Random isotopes in a harmonic zigzag chain: the zero-point energy

Atoms of mass 1 on the infinite zigzag chain (short bonds join i to i + 1, and long bonds i to i + 2) have one displacement x each. A site has 2 short bonds and 2 long bonds. A bond costs ½K(x_i − x_j)², with K = 2 (short) and 1 (long). Independently, with probability 3/4, each atom has its mass multiplied by 1/2.
Bound the quantum ground-state energy per atom, e, with ħ = 1.

Bounds and ranges, including those in percent, are rounded outwards (lower ends down, upper ends up). Gaps and other percentages come from the printed bounds.

Let ξ = 1 or 2 be the factor on an atom's inverse mass, so that ξ_k = ⟨ξᵏ⟩ = 7/4, 13/4, 25/4, 49/4, 97/4. With D the force-constant matrix in mass-weighted coordinates, e = ½ tr √D per atom. This is 1.144519 to 1.144564 if every ξ = 1, and 1.618595 to 1.618658 if every ξ = 2. It is jointly concave in the ξ's and, as a trace norm, jointly convex in their square roots. By Jensen's inequality, the uniform crystal with ξ = 7/4 gives e ≤ 1.51412, and that with ξ = 1.717 ≤ ⟨√ξ⟩² gives e ≥ 1.49971. The latter is also the energy of two pure domains, up to rounding, and in that form e ≥ 1/4 × 1.144519 + 3/4 × 1.618595 ≥ 1.50007.

At most μ₀ = 1 mode per atom can have ω > 0. The moments μ_k = tr Dᵏ per atom are sums over closed walks on the atoms. Staying has the weight 6/m, and stepping along a bond −K/m. Using one atom j times brings a factor ξ_j:
μ₁ = 6ξ₁ = 21/2
μ₂ = 36ξ₂ + 10ξ₁² = 1181/8
μ₃ = 216ξ₃ + 180ξ₁ξ₂ − 24ξ₁³ = 17961/8
μ₄ = 1296ξ₄ + 1440ξ₁ξ₃ + 754ξ₂² − 444ξ₁²ξ₂ + 32ξ₁⁴ = 567537/16
μ₅ = 7776ξ₅ + 10800ξ₁ξ₄ + 11820ξ₂ξ₃ − 2340ξ₁²ξ₃ − 2700ξ₁ξ₂² + 480ξ₁³ξ₂ − 40ξ₁⁵ = 73368829/128

Now 2e sums ω over the modes, and μ_k sums ω²ᵏ. By Hölder's inequality, e ≤ ½√(μ₀μ₁) ≤ 1.6202 and e ≥ ½√(μ₁³/μ₂) ≥ 1.4001. Polynomials that are nonnegative for ω ≥ 0 and have no odd power beyond ω, summed over the modes, do better:
(ω − 2)²(ω − 4)²(ω² + 12ω + 44) = ω⁶ − 48ω⁴ + 1200ω² − 3456ω + 2816 ≥ 0, so 6912e ≤ 2816μ₀ + 1200μ₁ − 48μ₂ + μ₃, or e ≤ 1.5300.
ω(ω − 3)²(ω − 4)²(61ω³ + 854ω² + 4309ω + 8232) = 61ω⁸ − 3194ω⁶ + 64621ω⁴ − 762480ω² + 1185408ω ≥ 0, so 2370816e ≥ 762480μ₁ − 64621μ₂ + 3194μ₃ − 61μ₄, or e ≥ 1.4651.

Such polynomials with n double roots need the moments up to μ_2n, and the best roots are Gauss nodes. The moments are exact, from an expansion in the fluctuations of ξ with the listed number of terms.
n | μ_2n/μ_(2n−1) | terms | e ≥ | e ≤ | gap/upper bound | seconds from n − 1 to n
2 | 15.8 | 172 | 1.468 | 1.529 | 4.0% | 0.002
3 | 16.4 | 752 | 1.4850 | 1.5130 | 1.9% | 0.002
4 | 16.7 | 2860 | 1.4918 | 1.5080 | 1.1% | 0.004
5 | 16.9 | 9836 | 1.4950 | 1.5057 | 0.71% | 0.01
6 | 17.0 | 32608 | 1.4970 | 1.5045 | 0.50% | 0.05
8 | 17.2 | 329214 | 1.4989 | 1.5032 | 0.29% | 0.6
10 | 17.3 | 3138478 | 1.49989 | 1.50263 | 0.18% | 11
The moments haven't caught up with the lower bound from uniform crystals, and 1.50007 ≤ e ≤ 1.50263.

The random mixture lies at most 0.18% above two pure domains. At other probabilities, with n = 9 or the domains for the lower bound:
probability | μ₁ | μ₂ | e ≥ | e ≤ | excess over domains
0.1 | 6.6 | 58.9 | 1.19192 (domains) | 1.19398 | at most 0.18%
0.25 | 7.5 | 78.625 | 1.26303 (domains) | 1.26586 | at most 0.23%
0.5 | 9 | 112.5 | 1.3815 (domains) | 1.3849 | at most 0.25%
0.9 | 11.4 | 169.3 | 1.57118 (domains) | 1.57312 | at most 0.13%